The three lowest ¹P° levels of He, with the nucleus screened at κ = 0.004

Two electrons move in continuous space around a fixed nucleus of charge 2. In atomic units,
H = p₁²/2 + p₂²/2 − 2exp(−0.004r₁)/r₁ − 2exp(−0.004r₂)/r₂ + 1/r₁₂.
The ¹P° sector has L = 1, odd parity and symmetry in the positions of 1 and 2. Its continuum starts at E∞, the screened 1s energy of He⁺. Enclose its lowest levels E₁ ≤ E₂ ≤ E₃, relative to the binding energies Bₖ = E∞ − Eₖ, taking the bound on E₄ from a homotopy.

Bounds and the final ranges are rounded outwards (lower ends down, upper ends up), but Ritz values along the path to the nearest. Gaps, shortfalls and margins come from the printed numbers, unless stated otherwise.

The start. Dropping 1/r₁₂ leaves H(0), two electrons in −2exp(−0.004r)/r. Counting nodes in interval arithmetic gives −1.99201199 ≤ E∞ ≤ −1.99201198. Every other orbital lies above −0.50, and twice that exceeds E∞, so below E∞ one electron stays in 1s. Screening raises a level by between 0 and 0.008:
orbital | Coulomb | screened ≥ | Coulomb + 0.008
2p | −0.500000 | −0.492041 | −0.492000
3p | −0.222222 | −0.214322 | −0.214222
4p | −0.125000 | −0.117183 | −0.117000
5p | −0.080000 | −0.072285 | −0.072000
6p | −0.055556 | −0.047965 | −0.047556
7p | −0.040816 | −0.033370 | −0.032816
8p | −0.031250 | −0.023963 | −0.023250
9p | −0.024691 | −0.017582 | −0.016691
10p | −0.020000 | −0.013082 | −0.012000
11p | −0.016529 | −0.009815 | −0.008529
12p | −0.013889 | −0.007391 | −0.005889
Adding E∞, the lowest ¹P° levels of H(0) are at least −2.48406 (1s2p), −2.20634 (1s3p), −2.10920 (1s4p), −2.06430 (1s5p), −2.03998 (1s6p), −2.02539 (1s7p), −2.01598 (1s8p), −2.00960 (1s9p), −2.00510 (1s10p), −2.00183 (1s11p) and −1.99941 (1s12p).

The homotopy. H(t) = H(0) + t/r₁₂ increases with t, so a lower bound on a level holds for all later t. Each step picks a t at which level j is still under the known bound ρ on level j + 1, and bounds level j by Temple's inequality, Eⱼ ≥ ⟨H⟩ − σ²/(ρ − ⟨H⟩), for a function of 183 terms with variance σ². It starts from H(0)'s level 11, and rounds each bound down:
t | known | ⟨H(t)⟩ | σ² | new
0.15 | E₁₁ ≥ −1.99941 | −1.999525 | 9.87e-9 | E₁₀ ≥ −1.99962
0.295 | E₁₀ ≥ −1.99962 | −1.999779 | 3.31e-8 | E₉ ≥ −1.99999
0.435 | E₉ ≥ −1.99999 | −2.000215 | 6.52e-8 | E₈ ≥ −2.00051
0.575 | E₈ ≥ −2.00051 | −2.000808 | 1.07e-7 | E₇ ≥ −2.00117
0.715 | E₇ ≥ −2.00117 | −2.001637 | 1.63e-7 | E₆ ≥ −2.00199
0.865 | E₆ ≥ −2.00199 | −2.002529 | 2.39e-7 | E₅ ≥ −2.00298
1 | E₅ ≥ −2.00298 | −2.004476 | 3.60e-7 | E₄ ≥ −2.00472
So the index falls from 11 to 4, and that level's Ritz value at t = 1 is −2.00448.

The lowest Ritz values along the path, in the homotopy's space of 183 terms:
t | E₁ | E₂ | E₃ | E₄ | E₅
0 | −2.48405 | −2.20633 | −2.10919 | −2.06430 | −2.03998
0.25 | −2.36373 | −2.15346 | −2.07960 | −2.04543 | −2.02692
0.5 | −2.26176 | −2.10814 | −2.05415 | −2.02918 | −2.01568
0.75 | −2.17686 | −2.07018 | −2.03279 | −2.01554 | −2.00626
1 | −2.10793 | −2.03936 | −2.01544 | −2.00448 | −1.99864

Temple and Lehmann. Take the bound on E₄ as ρ = −2.00472. No level lies between E₃ and ρ, so (H − E₃)(H + 2.00472) ≥ 0. Any ψ with ⟨H⟩ < −2.00472 and variance σ² then gives E₃ ≥ ⟨H⟩ − σ²/(−2.00472 − ⟨H⟩). Temple's bound uses the third Rayleigh–Ritz function, and Lehmann's the function that maximizes the right-hand side, among
ψ = [w₂P(Ω) + w₁P(Ω − 2)] exp(−2r₁ − 0.19r₂) + w₂P(Ω − 2) exp(−3r₁ − 3r₂) + (1 ↔ 2),
where wⱼ = xⱼ + iyⱼ, and each P(n) is any polynomial of degree n in r₁, r₂, r₁₂ (absent for n < 0). The table gives the Ritz upper bound, that function's variance, the two lower bounds, and the gap from Lehmann to Ritz.
Ω | terms | Ritz | σ² | Temple | Lehmann | gap/B₃ | seconds
1 | 4 | −0.040 | 1.35 | – | – | – | 0.03
2 | 12 | −2.0125 | 2.90e-4 | −2.050 | −2.0224 | 0.42 | 0.2
3 | 28 | −2.0147 | 5.36e-4 | −2.069 | −2.0164 | 0.073 | 0.3
4 | 55 | −2.01531 | 4.66e-4 | −2.060 | −2.01611 | 0.034 | 0.5
5 | 96 | −2.01541 | 2.38e-4 | −2.038 | −2.01592 | 0.022 | 2
6 | 154 | −2.01543 | 9.22e-5 | −2.0241 | −2.01585 | 0.018 | 3
Up to Ω = 1 the Ritz value exceeds −2.00472, so no lower bound is given. Interval arithmetic certifies −2.01585 ≤ E₃ ≤ −2.01543, and the upper bound gives the scale B₃ ≈ 0.02342.

A certificate of 10 terms:
ψ = (1 − 0.905r₂ − 0.0169r₁₂ + 0.144r₂² + 0.00273r₂r₁₂ − 0.00536r₂³ − 0.0000935r₂²r₁₂) w₂ exp(−2r₁ − 0.19r₂) + (−3.64r₂ − 2.55r₁ + 0.704r₁₂) w₂ exp(−3r₁ − 3r₂) + (1 ↔ 2)
has ⟨H⟩ ≈ −2.009395 and σ² ≈ 3.28e-5. Subtracting 3.28e-5/0.004675 gives E₃ ≥ −2.01642, which is 0.042 B₃ short of the upper bound. Refitting without each term in turn, with unrounded coefficients, multiplies the shortfall by 1.1, 1.6, 1.0, 3.0, 1.0, 5.9, 1.1, 1.0, 1.0, 1.0.

Where the slack in E₃ is. By quadrature, each range of the larger distance holds these shares of the Ritz function's probability and variance:
max(r₁, r₂) | probability at Ω = 5 | σ² at Ω = 2 | σ² at Ω = 5
below 0.2 | < 0.1% | 0.3% | 6.3%
0.2 to 2 | 0.7% | 71.0% | 68.6%
2 to 20 | 25.4% | 25.8% | 21.6%
20 to 60 | 73.9% | 2.9% | 3.1%
above 60 | < 0.1% | < 0.1% | 0.4%

Level 2. The lower bound on E₃, rounded down, now serves as ρ = −2.0159, with
ψ = [w₂P(Ω) + w₁P(Ω − 2)] exp(−2r₁ − 0.56r₂) + w₂P(Ω − 2) exp(−3r₁ − 3r₂) + (1 ↔ 2).
Ω | terms | Ritz | σ² | Temple | Lehmann | gap/B₂ | seconds
1 | 4 | −1.970 | 0.0558 | – | – | – | 0.03
2 | 12 | −2.0292 | 0.00660 | −2.53 | −2.109 | 1.7 | 0.1
3 | 28 | −2.0373 | 0.00261 | −2.16 | −2.057 | 0.42 | 0.3
4 | 55 | −2.0390 | 5.52e-4 | −2.063 | −2.0412 | 0.046 | 0.5
5 | 96 | −2.03930 | 1.27e-4 | −2.0448 | −2.03957 | 0.0057 | 2
6 | 154 | −2.039350 | 1.74e-5 | −2.04010 | −2.039374 | 5.1e-4 | 4
Up to Ω = 1 the Ritz value exceeds −2.0159, so no lower bound is given. So −2.039374 ≤ E₂ ≤ −2.039350, and the upper bound gives the scale B₂ ≈ 0.04734.

A certificate of 9 terms:
ψ = (1 + 0.021r₁₂ + 0.11r₂² − 0.15r₁r₂ + 0.15r₁r₁₂ − 0.027r₂³ + 0.014r₁r₂² − 0.014r₁r₁₂²) w₂ exp(−2r₁ − 0.56r₂) + (0.99r₁₂) w₂ exp(−3r₁ − 3r₂) + (1 ↔ 2)
has ⟨H⟩ ≈ −2.0388 and σ² ≈ 7.77e-4. Subtracting 7.77e-4/0.0229 gives E₂ ≥ −2.073, which is 0.71 B₂ short of the upper bound. Refitted without each term in turn, the shortfall grows by factors of 1.4, 1.0, 1.5, 1.3, 1.3, 2.2, 1.3, 1.3, 1.1.

What mattered for E₂. With the space at Ω = 5 restricted in one way at a time, the unrounded bounds lie this far from the unrounded Ritz value at Ω = 6, in units of B₂:
restriction | terms | Ritz above | Lehmann below
full space | 96 | 9.2e-4 | 0.0046
without exp(−3r₁ − 3r₂) | 76 | 0.0017 | 0.033
no r₁₂ in P | 41 | 0.0089 | 0.29
even powers of r₁₂ in P | 60 | 0.0023 | 0.25
P linear in r₁₂ | 68 | 0.0010 | 0.058
P quadratic in r₁₂ | 84 | 9.2e-4 | 0.0074
only the factor w₂ | 76 | 9.8e-4 | 0.0065

Level 1. The lower bound on E₂, rounded down, now serves as ρ = −2.0394, with
ψ = [w₂P(Ω) + w₁P(Ω − 2)] exp(−2r₁ − 0.85r₂) + w₂P(Ω − 2) exp(−3r₁ − 3r₂) + (1 ↔ 2).
Ω | terms | Ritz | σ² | Temple | Lehmann | gap/B₁ | seconds
0 | 1 | −2.03 | 0.0887 | – | – | – | 0.02
1 | 4 | −2.097 | 0.00965 | −2.27 | −2.25 | 1.3 | 0.03
2 | 12 | −2.106 | 0.00291 | −2.150 | −2.119 | 0.11 | 0.1
3 | 28 | −2.10777 | 5.37e-4 | −2.1157 | −2.1094 | 0.014 | 0.3
4 | 55 | −2.10791 | 7.67e-5 | −2.1091 | −2.10810 | 0.0016 | 0.6
5 | 96 | −2.107934 | 7.83e-6 | −2.10805 | −2.107951 | 1.5e-4 | 1
6 | 154 | −2.1079354 | 6.87e-7 | −2.107946 | −2.1079368 | 1.2e-5 | 4
Up to Ω = 0 the Ritz value exceeds −2.0394, so no lower bound is given. At Ω = 2, by the unrounded values, Lehmann gives up about 8.6e-4 in ⟨H⟩ to cut σ² from 0.00291 to 8.51e-4. So −2.1079368 ≤ E₁ ≤ −2.1079354, and the upper bound gives the scale B₁ ≈ 0.1159.

A certificate of 8 terms:
ψ = (1 + 0.36r₂ + 0.39r₁₂ − 0.14r₁r₂ + 0.14r₁r₁₂ − 0.074r₁₂² + 0.035r₂³ + 0.0079r₂r₁₂²) w₂ exp(−2r₁ − 0.85r₂) + (1 ↔ 2)
has ⟨H⟩ ≈ −2.10731 and σ² ≈ 4.80e-4. Subtracting 4.80e-4/0.06791 gives E₁ ≥ −2.1144, which is 0.056 B₁ short of the upper bound. Refitted without each term in turn, the shortfall grows by factors of 6.6, 2.5, 4.0, 2.7, 2.8, 2.2, 8.1, 1.5.

Uncertified moments of three trial functions for E₁, where a cusp is the mean logarithmic slope of ψ at contact:
function | Ritz, Ω = 2 | Lehmann, Ω = 2 | Ritz, Ω = 6
⟨r₁⟩ = ⟨r₂⟩ | 2.737 | 2.628 | 2.912
⟨r₁₂⟩ | 4.793 | 4.579 | 5.140
⟨1/r₁₂⟩ | 0.2557 | 0.2654 | 0.2450
cusp in r₁ (Kato's value: −2) | −2.001 | −1.998 | −2.000

What the starting level buys:
start at t = 0 | steps in t | E₄ ≥ | margin over E₃'s upper bound, in B₃
E₄ ≥ −2.0643 | none | −2.0643 | too low
E₅ ≥ −2.03998 | 0.32 | −2.04113 | too low
E₆ ≥ −2.02539 | 0.275, 0.54 | −2.02758 | too low
E₇ ≥ −2.01598 | 0.235, 0.465, 0.695 | −2.019 | too low
E₈ ≥ −2.0096 | 0.21, 0.41, 0.61, 0.815 | −2.01321 | 0.095
E₉ ≥ −2.0051 | 0.185, 0.365, 0.54, 0.72, 0.9 | −2.00918 | 0.27
E₁₀ ≥ −2.00183 | 0.165, 0.325, 0.48, 0.64, 0.8, 0.97 | −2.00629 | 0.39
E₁₁ ≥ −1.99941 | 0.15, 0.295, 0.435, 0.575, 0.715, 0.865, 1 | −2.00472 | 0.46

What follows. One unit of energy is about 27.211 eV, and the approximate values come from the lower ends. The last 2 columns show how far each lower bound falls short of the best upper one, divided by that level's scale.
k | Bₖ | ≈ Bₖ in eV | H(0) | Lehmann
1 | 0.1159234 to 0.1159249 | 3.15 | 3.2 | 1.2e-5
2 | 0.047338 to 0.047363 | 1.29 | 3.5 | 5.1e-4
3 | 0.02341 to 0.02384 | 0.637 | 4.0 | 0.018
The fourth ¹P° level is bound by at most 0.013.